Sum-rule bounds on the polarizability of MgSe

MgSe has a bond of 2.27 Å, with z pointing from Mg to Se. Ĥ is the Coulomb Hamiltonian of 8 electrons (38 more are frozen) in 8 orbitals: 10σ² 11σ² 5π⁴ of Hartree–Fock (RHF) in aug-cc-pVDZ, and the 4 virtual combinations spanning their coupled response to an electric field along z. Its rounded integrals define a finite-basis problem, not the continuum one. Energies are in Eh, with totals counted from E(RHF) = −2599.417 Eh. The Fock levels are 10σ −0.779 (83% on Se), 11σ −0.334 (67% on Se), 5π −0.287 (89% on Se), v₁ −0.056 (79% on Mg), v₂ 0.193 and v₃ 0.326. Percentages are uncertified weights of orbitals on atoms and, below, of vectors in excitations i → a of the RHF determinant (only the largest are listed).

ψ is the lowest of 492 ¹A₁ states (in C₂v). An excited state n, at ω above it, has strength s = |⟨n|Z|ψ⟩|², where Z sums the electrons' coordinates. Bound α_zz = 2Σs/ω in atomic units, from the sums m_k = Σsωᵏ, which are expectation values in ψ, and a sharp floor under ω. Bounds are rounded outwards. Widths are taken from the printed bounds; other table entries, intermediate steps and diagnostics use unrounded values.

Z takes ψ into 491 excited ¹A₁ states, as 63% 11σ → v₁, 21% 5π → v₂ and 4.4% 11σ² → v₁². The lowest (81% 11σ → v₁) has ω ≥ Δ = 0.126. Both ψ and Δ come from an untimed diagonalization, and are then verified. The sums are m₀ = 12.7746, m₁ = 2.64865, m₂ = 0.820200 and m₃ = 0.366050. Putting every ω at Δ gives Unsöld's α_zz ≤ 2m₀/Δ = 25.549/0.126 ≈ 203. The mean is a₁ = m₁/m₀ = 0.20734, so by convexity α_zz ≥ 25.549/0.20734 ≈ 123. With the variance b₁² = m₂/m₀ − a₁² ≈ 0.021217, the worst case is a 2×2 matrix with elements a₁, b₁ and a* that has one level at Δ. That needs a* = 0.126 + 0.021217/(0.20734 − 0.126) ≈ 0.3868, so α_zz ≤ 25.549/(0.20734 − 0.021217/0.3868) ≈ 168. From m₃ the true element is a₂ ≈ 0.5158, and 25.549/(0.20734 − 0.021217/0.5158) ≈ 153 is a lower bound again. In general the sums through m_2k fix k Lanczos steps, and α_zz = 2m₀/(a₁ − b₁²/(a₂ − b₂²/…)). As the derivatives of 1/ω alternate in sign, this is too low when cut off after a_k (Gauss), and too high when closed by the a* that puts a pole at Δ (Radau):
k | a_k | b_k | a* | α_zz ≥ | ≤ | width/middle
1 | 0.2073 | 0.1457 | 0.3868 | 123 | 168 | 31%
2 | 0.5158 | 0.3168 | 0.9045 | 153 | 165 | 7.5%
3 | 1.253 | 0.4684 | 0.7546 | 161.0 | 164.1 | 1.9%
4 | 1.081 | 0.5550 | 1.069 | 162.88 | 163.81 | 0.57%
5 | 1.587 | 0.6918 | 1.049 | 163.41 | 163.74 | 0.20%
6 | 1.674 | 0.8128 | 1.183 | 163.58 | 163.71 | 0.079%
7 | 2.158 | 0.8531 | 0.8724 | 163.631 | 163.684 | 0.032%
8 | 2.504 | 1.163 | 0.9544 | 163.642 | 163.666 | 0.015%

The 8 steps take 2 ms. At k = 2, Gauss puts the rounded strengths 11.03 at 0.149 and 1.74 at 0.574, and Radau 9.37 at 0.126, 3.32 at 0.414 and 0.09 at 1.088. The uncertified spectrum's main lines are 9.17 at 0.127 (81% 11σ → v₁), 1.32 at 0.311 (88% 5π → v₂) and 0.533 at 0.357 (51% 11σ² → v₁²). Radau's pole at Δ gives 90% of its bound, and the real level 89% of α_zz. The upper side has 11% of the unrounded slack. The oscillator strengths sum to 2m₁ = 5.30, against 8 active electrons.

For comparison, coupled Hartree–Fock with all electrons and all of aug-cc-pVDZ gives α_zz = 122 (uncertified). At a frequency ν < 0.126, 2/ω becomes 1/(ω − ν) + 1/(ω + ν). At k = 8, the ν² coefficient of α_zz lies in [9192, 9211], and α_zz(ν) in:
ν | k = 1 | k = 2 | k = 8
0.038 | [127, 184] | [163, 180] | [178.211, 178.272]
0.076 | [142, 257] | [205, 251] | [246.20, 246.67]
0.11 | [171, 664] | [328, 643] | [611, 624]

Changing Mg–Se from 2.27 Å, with new orbitals:
Mg–Se | Δ | m₀ | a₁ | b₁ | α_zz at k = 1 | at k = 8
2.00 Å | 0.129 | 12.12 | 0.2267 | 0.142 | [106, 146] | [138.952, 138.977]
2.70 Å | 0.141 | 11.53 | 0.2002 | 0.134 | [115, 145] | [142.103, 142.123]

So α_zz is higher at 2.27 Å than at any other value shown.